Gap of an Ising-like XXZ ferromagnet on the square bilayer

Spins ½ sit on the square bilayer (each site has 4 in-plane bonds and 1 interlayer bond). H sums a term h over the bonds: P + 3Q, where P projects on |↑↑⟩ − |↓↓⟩ and Q on the singlet. Bound the least nonzero level Δ in the limit of large tori.

All bounds are rounded outwards (lower ones down, upper ones up). The percentage width comes from the printed bounds.

In Pauli matrices, h = 1 − XX′ − (1/2)YY′ − (1/2)ZZ′. The two uniform products of |↑⟩ ± |↓⟩ have zero energy, and overlap by 0 per site.

Upper bounds. Call one ground state's spin 0 and the orthogonal spin 1. Then h gives 01 the energy 2, with amplitude −1 for 01 ↔ 10. Waves of a few flips become orthogonal to both ground states on large tori. One flip spread evenly over all sites costs 5 × 1 = 5.

Lower bounds come from H² ≥ γH. In H², products of disjoint bonds are ≥ 0, and adjacent ones obey {h,h′} ≥ −c(h + h′), with c set by the worse parity sector of three spins:
on ↑↑↑, ↓↓↑, ↓↑↓, ↑↓↓: h + h′ = [[2,−1,0,−1], [−1,4,−3,0], [0,−3,6,−3], [−1,0,−3,4]]/2, {h,h′} = [[1,−2,3,−2], [−2,3,−6,5], [3,−6,9,−6], [−2,5,−6,3]]/2, c = 1/2
Also h ≤ h² ≤ 3h. So each bond is left with γ = 1 − 8 × 1/2 ≈ −3.0, which proves nothing.

Knabe's argument squares the star of bonds at each site, which counts each adjacent pair once and each h² twice. The star of 5 has gap 6 − √21 ≥ 1.417. Then each bond is left with γ = 1.417 + 1.417 − 3 ≈ −0.17, which proves nothing.
The squares of bonds have gap 2. Square each instead, correct the count of h², and pay c for the adjacent pairs left over. Then the in-plane bonds, which tie with the others, are left with γ = 3 × 2 − 6 − 2 × 1/2 ≈ −1.0, which proves nothing.

A semidefinite program instead splits H² − γH, sharing out its nearby products and each P and Q among clusters so that every cluster's operator is ≥ 0:
clusters added | shapes so far | unknown weights | Δ ≥ | seconds
three connected sites | 3 | 8 | fails (≈ −1.5) | 0.01
a site with its neighbours and all their mutual bonds | 4 | 15 | 1.45 | 0.05
loops of 4 sites | 6 | 26 | 4.62 | 0.07
all connected sets of 4 | 16 | 95 | 4.99999 | 0.1

So 4.99999 ≤ Δ ≤ 5, a width of under 0.001% of the upper bound.